When does the tail 1/r⁵ − 1/r⁶ outside a hard core first bind in the s wave? Pointwise and averaged bounds

Take H = −∇² − g v(r) (ħ = 1, mass ½) in the continuum in three dimensions, with v(r) = 1/r⁵ − 1/r⁶ outside a hard core at r = 1, where the wavefunction vanishes. Bound states with ℓ = 0 appear at g = g₁, g₂, …. Write the radial function at zero energy as f/r, and bound g₁ by iterating from f₀ = 1 − 1/r. Compare the start 1 − 1/r², and the case of ℓ = 1.

Bounds are rounded outwards (lower ones down, upper ones up), and Temple's parameter ρ is rounded down. Errors and gaps come from the printed numbers.

Let h = Gf be the bounded solution of −h″ = v f with h(1) = 0. G has a positive kernel and eigenvalues 1/gⱼ, so g₁ lies between the extremes of f/Gf for any positive f (Collatz–Wielandt). Put fₙ₊₁ = Gfₙ.

v f₀ = 1/r⁵ − 2/r⁶ + 1/r⁷
f₁ = 1/60 − 1/(12r³) + 1/(10r⁴) − 1/(30r⁵)
f₀/f₁ has an interior minimum just above 43.6 at r ≈ 2.0, and has its maximum, from the slopes, 1/(1/60) = 60 at r = 1.
v f₁ = 1/(60r⁵) − 1/(60r⁶) − 1/(12r⁸) + 11/(60r⁹) − 2/(15r¹⁰) + 1/(30r¹¹)
f₂ = 11/30240 − 1/(720r³) + 1/(1200r⁴) + 1/(504r⁶) − 11/(3360r⁷) + 1/(540r⁸) − 1/(2700r⁹)
f₁/f₂ has an interior minimum just above 45.08 at r ≈ 2.0, and has its maximum, from the slopes, (1/60)/(11/30240) = 504/11 ≈ 45.818 at r = 1.
v f₂ = 11/(30240r⁵) − 11/(30240r⁶) − 1/(720r⁸) + 1/(450r⁹) − 1/(1200r¹⁰) + 1/(504r¹¹) − 53/(10080r¹²) + 31/(6048r¹³) − 1/(450r¹⁴) + 1/(2700r¹⁵)
f₃ = 521/64864800 − 11/(362880r³) + 11/(604800r⁴) + 1/(30240r⁶) − 1/(25200r⁷) + 1/(86400r⁸) − 1/(45360r⁹) + 53/(1108800r¹⁰) − 31/(798336r¹¹) + 1/(70200r¹²) − 1/(491400r¹³)
f₂/f₃ has an interior minimum just above 45.229 at r ≈ 2.0, and has its maximum, from the slopes, (11/30240)/(521/64864800) = 23595/521 ≈ 45.288 at r = 1.

G is symmetric, so aᵢ₊ⱼ = ∫₁^∞ v fᵢ fⱼ dr depends only on i + j, and each aₖ/aₖ₊₁ is a Rayleigh quotient above g₁.
a₀ = 1/4 − 3/5 + 1/2 − 1/7 = 1/140 ≈ 0.007142857
a₁ = 1/240 − 1/150 + 1/360 − 1/84 + 1/30 − 19/540 + 1/60 − 1/330 = 131/831600 ≈ 0.0001575277, a₀/a₁ = 5940/131 ≈ 45.34351
a₂ = 1129/324324000 ≈ 3.481087×10⁻⁶, a₁/a₂ = 51090/1129 ≈ 45.25244
a₃ ≈ 7.693874×10⁻⁸, a₂/a₃ ≈ 45.24492
a₄ ≈ 1.700519×10⁻⁹, a₃/a₄ ≈ 45.24427

Temple's inequality needs a number ρ ≤ g₂. Here Tr G = ∫₁^∞ r v (1 − 1/r) dr = 1/30 ≈ 0.033333, so g₁ ≤ a₁/a₂ ≤ 45.26 gives g₂ ≥ 1/(1/30 − 1/45.26) ≥ 88.9. With ρ = 88.9, g₁ ≥ (ρaₖ₊₁ − aₖ)/(ρaₖ₊₂ − aₖ₊₁) if the numerator is positive, and k = 0 gives about 0.006861352/0.0001519410. The row for fₙ gives the extremes of fₙ₋₁/fₙ, and then Temple's lower and Rayleigh's upper bound from the unrounded moments up to a₂ₙ, each pair with its relative gap.

iterate | least ratio | greatest | gap/g₁ | Temple | Rayleigh | gap/g₁
f₁ | 43.6 | 60.0 | 36% | 45.158 | 45.2525 | 0.21%
f₂ | 45.08 | 45.82 | 1.6% | 45.24359 | 45.244268 | 0.0015%
f₃ | 45.229 | 45.288 | 0.13% | 45.2442005 | 45.24420573 | 0.000012%

A validated node count gives 45.24420524 < g₁ < 45.24420525, and g₂ ≈ 215.8. Measured from the middle of that interval, the last step divided the least ratio's error by 11 and Rayleigh's by 130. Knowing g₂ ≥ 215 would raise Temple's bound at f₂ to 45.24409, and cut its error from 0.0014% to 0.00025%.

Starting instead from f₀ = 1 − 1/r²:
v f₀ = 1/r⁵ − 1/r⁶ − 1/r⁷ + 1/r⁸
f₁ = 1/42 − 1/(12r³) + 1/(20r⁴) + 1/(30r⁵) − 1/(42r⁶)
f₀/f₁ has an interior minimum just above 41.2 at r ≈ 3.9, and has its maximum, from the slopes, 2/(11/420) = 840/11 ≈ 76.364 at r = 1.
v f₁ = 1/(42r⁵) − 1/(42r⁶) − 1/(12r⁸) + 2/(15r⁹) − 1/(60r¹⁰) − 2/(35r¹¹) + 1/(42r¹²)
f₂ = 899/1663200 − 1/(504r³) + 1/(840r⁴) + 1/(504r⁶) − 1/(420r⁷) + 1/(4320r⁸) + 1/(1575r⁹) − 1/(4620r¹⁰)
f₁/f₂ has its minimum (1/42)/(899/1663200) = 39600/899 ≈ 44.049 at r = ∞, and has its maximum, from the slopes, (11/420)/(229/415800) = 10890/229 ≈ 47.555 at r = 1.
a₀ = 1/4 − 1/5 − 1/3 + 2/7 + 1/8 − 1/9 = 41/2520 ≈ 0.01626984
a₁ = 1/168 − 1/210 − 1/252 − 5/588 + 1/60 + 1/135 − 2/105 + 17/4620 + 1/210 − 1/546 = 2689/7567560 ≈ 0.0003553325, a₀/a₁ = 123123/2689 ≈ 45.78765
a₂ = 43207/5513508000 ≈ 7.836572×10⁻⁶, a₁/a₂ = 13713900/302449 ≈ 45.34285
So a₁/a₂ gives g₁ ≤ 45.343, an error of 0.22% instead of 0.018%, and f₁/f₂ lies between 44.0 and 47.6, a gap of 8.0% instead of 1.6%.

For ℓ = 1, the radial function is f/r², −h″ + 2h′/r = v f with h(1) = 0, and aᵢ₊ⱼ = ∫₁^∞ v fᵢ fⱼ dr/r². From f₀ = 1 − 1/r:
v f₀ = 1/r⁵ − 2/r⁶ + 1/r⁷
f₁ = 23/2520 − 1/(18r³) + 1/(14r⁴) − 1/(40r⁵)
f₀/f₁ has an interior minimum just above 83.9 at r ≈ 2.4, and has its maximum, from the slopes, 1/(1/168) = 168 at r = 1.
v f₁ = 23/(2520r⁵) − 23/(2520r⁶) − 1/(18r⁸) + 8/(63r⁹) − 27/(280r¹⁰) + 1/(40r¹¹)
f₂ = 611/5987520 − 23/(45360r³) + 23/(70560r⁴) + 1/(972r⁶) − 4/(2205r⁷) + 27/(24640r⁸) − 1/(4320r⁹)
f₁/f₂ has an interior minimum just above 89 at r ≈ 3.6, and has its maximum, from the slopes, (1/168)/(419/6985440) = 41580/419 ≈ 99.236 at r = 1.
a₀ = 1/6 − 3/7 + 3/8 − 1/9 = 1/504 ≈ 0.001984127
a₁ = 23/15120 − 23/8820 + 23/20160 − 1/162 + 23/1260 − 563/27720 + 17/1680 − 1/520 = 3847/181621440 ≈ 0.00002118142, a₀/a₁ = 360360/3847 ≈ 93.67299
a₂ ≈ 2.2887363×10⁻⁷, a₁/a₂ = 329610960/3561577 ≈ 92.54635
a₃ ≈ 2.4798583×10⁻⁹, a₂/a₃ ≈ 92.29303
a₄ ≈ 2.6888645×10⁻¹¹, a₃/a₄ ≈ 92.22697
Tr G² = 173/1309770 ≈ 0.00013208 and g₁ ≤ a₁/a₂ ≤ 92.55 allow ρ = 255. Temple's quotient at f₂ is about (4.03490×10⁻⁷)/(4.37675×10⁻⁹), so the moments give 92.189 ≤ g₁ ≤ 92.227, while f₁/f₂ lies between 89.0 and 99.3. These gaps are 0.041% and 11% of the node count's g₁ ≈ 92.20.